Ground state of a quantum graph with two independent loops and three Dirichlet ends

The wires are AB, AH, BC, BD, BE, CH, EF, EG, FH, AO, CO, FO of length 1. On each, the Hamiltonian is −d²/dx². At an end marked O, ψ = 0. At the vertices A to H, ψ is continuous and its outgoing slopes add up to zero. Bound the lowest level λ₁.

Bounds are rounded outwards (lower ones down, upper ones up), and the tabulated energies are rounded up. Gaps come from the printed bounds.

The total length is 12, and cutting BD or EG would isolate a part from O, so rearrangement onto an interval with one free end gives λ₁ ≥ π²/576 ≥ 0.0171.

The torsion function w solves −w″ = 1. Its vertex values, named after the vertices, obey Σ(own − neighbour's)/ℓ = Σℓ/2, summed over a vertex's wires, of lengths ℓ:

6A − 2B − 2H = 3
−A + 4B − C − D − E = 2
−2B + 6C − 2H = 3
−2B + 2D = 1
−2B + 6E − 2F − 2G = 3
−2E + 6F − 2H = 3
−2E + 2G = 1
−2A − 2C − 2F + 6H = 3

So (A, B, C, D, E, F, G, H) = (90, 127, 90, 140, 136, 93, 149, 104)/26.

wire | ℓ | w, with x from the first end | maximum | ∫w | ∫w²
AB | 1 | 45/13 + 25x/13 − x²/2 | 127/26 at B | 166/39 | 18.29
AH | 1 | 45/13 + 27x/26 − x²/2 | 4 at H | 3.814 | 14.57
BC | 1 | 127/26 − 12x/13 − x²/2 | 127/26 at B | 166/39 | 18.29
BD | 1 | 127/26 + x − x²/2 | 70/13 at D | 5.218 | 27.25
BE | 1 | 127/26 + 11x/13 − x²/2 | 5.243 at x = 11/13 | 5.141 | 26.44
CH | 1 | 45/13 + 27x/26 − x²/2 | 4 at H | 3.814 | 14.57
EF | 1 | 68/13 − 15x/13 − x²/2 | 68/13 at E | 175/39 | 20.36
EG | 1 | 68/13 + x − x²/2 | 149/26 at G | 217/39 | 30.98
FH | 1 | 93/26 + 12x/13 − x²/2 | 4.003 at x = 12/13 | 151/39 | 15.01
AO | 1 | 45/13 − 77x/26 − x²/2 | 45/13 at A | 1.814 | 4.29
CO | 1 | 45/13 − 77x/26 − x²/2 | 45/13 at C | 1.814 | 4.29
FO | 1 | 93/26 − 40x/13 − x²/2 | 93/26 at F | 73/39 | 4.57

For a positive function, the least value of −w″/w is a lower bound (Barta), so λ₁ ≥ 1/max w ≥ 0.1744. As a trial state, w gives λ₁ ≤ ∫w/∫w² ≈ 45.92/198.9, at most 0.2309.

A bound on λ₂ comes from the trace of the Green function. Between vertices it is the inverse R of the conductance matrix, and 39R has the lower triangle

A: 22
B: 14 29
C: 9 14 22
D: 14 29 14 68
E: 11 20 11 20 38
F: 8 11 8 11 17 23
G: 11 20 11 20 38 17 77
H: 13 13 13 13 13 13 13 26

Setting ψ = 0 at all vertices lowers no level, and reduces Σ1/λₙ by T = Σℓ(Rᵤᵤ + Rᵤᵥ + Rᵥᵥ)/3 = (65 + 61 + 65 + 126 + 87 + 61 + 78 + 153 + 62 + 22 + 22 + 23)/117 = 275/39. It leaves the lowest levels π² and π². So 1/λ₁ ≤ T + 1/π², or λ₁ ≥ 0.1398, and 1/λ₂ ≤ T + 2/π² − 1/0.2309, or λ₂ ≥ 0.342.

The energy of w is 45.92/198.9 ≈ 0.23087, and its variance is 12/198.9 − 0.23087² ≈ 0.00703. Temple's bound is 0.23087 − 0.00703/(0.342 − 0.23087), so λ₁ ≥ 0.1676, no better than Barta's 0.1744. Each further step solves −v″ = w and replaces w by v. The table gives its energy and variance, and Temple's bound both with λ₂ ≥ 0.342 and with λ₂ ≥ 0.971, which an exact count of levels proves.

step | upper | variance | lower, with 0.342 | with 0.971 | smaller gap/upper | time so far
1 | 0.23087 | 0.00703 | 0.1676 | 0.2213 | 4.1% | <1 ms
2 | 0.2285466 | 7.4×10⁻⁵ | 0.227894 | 0.228446 | 0.044% | 2 ms
3 | 0.228469021 | 3.06×10⁻⁶ | 0.2284420 | 0.2284648 | 0.0018% | 3 ms
4 | 0.2284655227 | 1.431×10⁻⁷ | 0.22846426 | 0.22846532 | 8.9×10⁻⁵% | 5 ms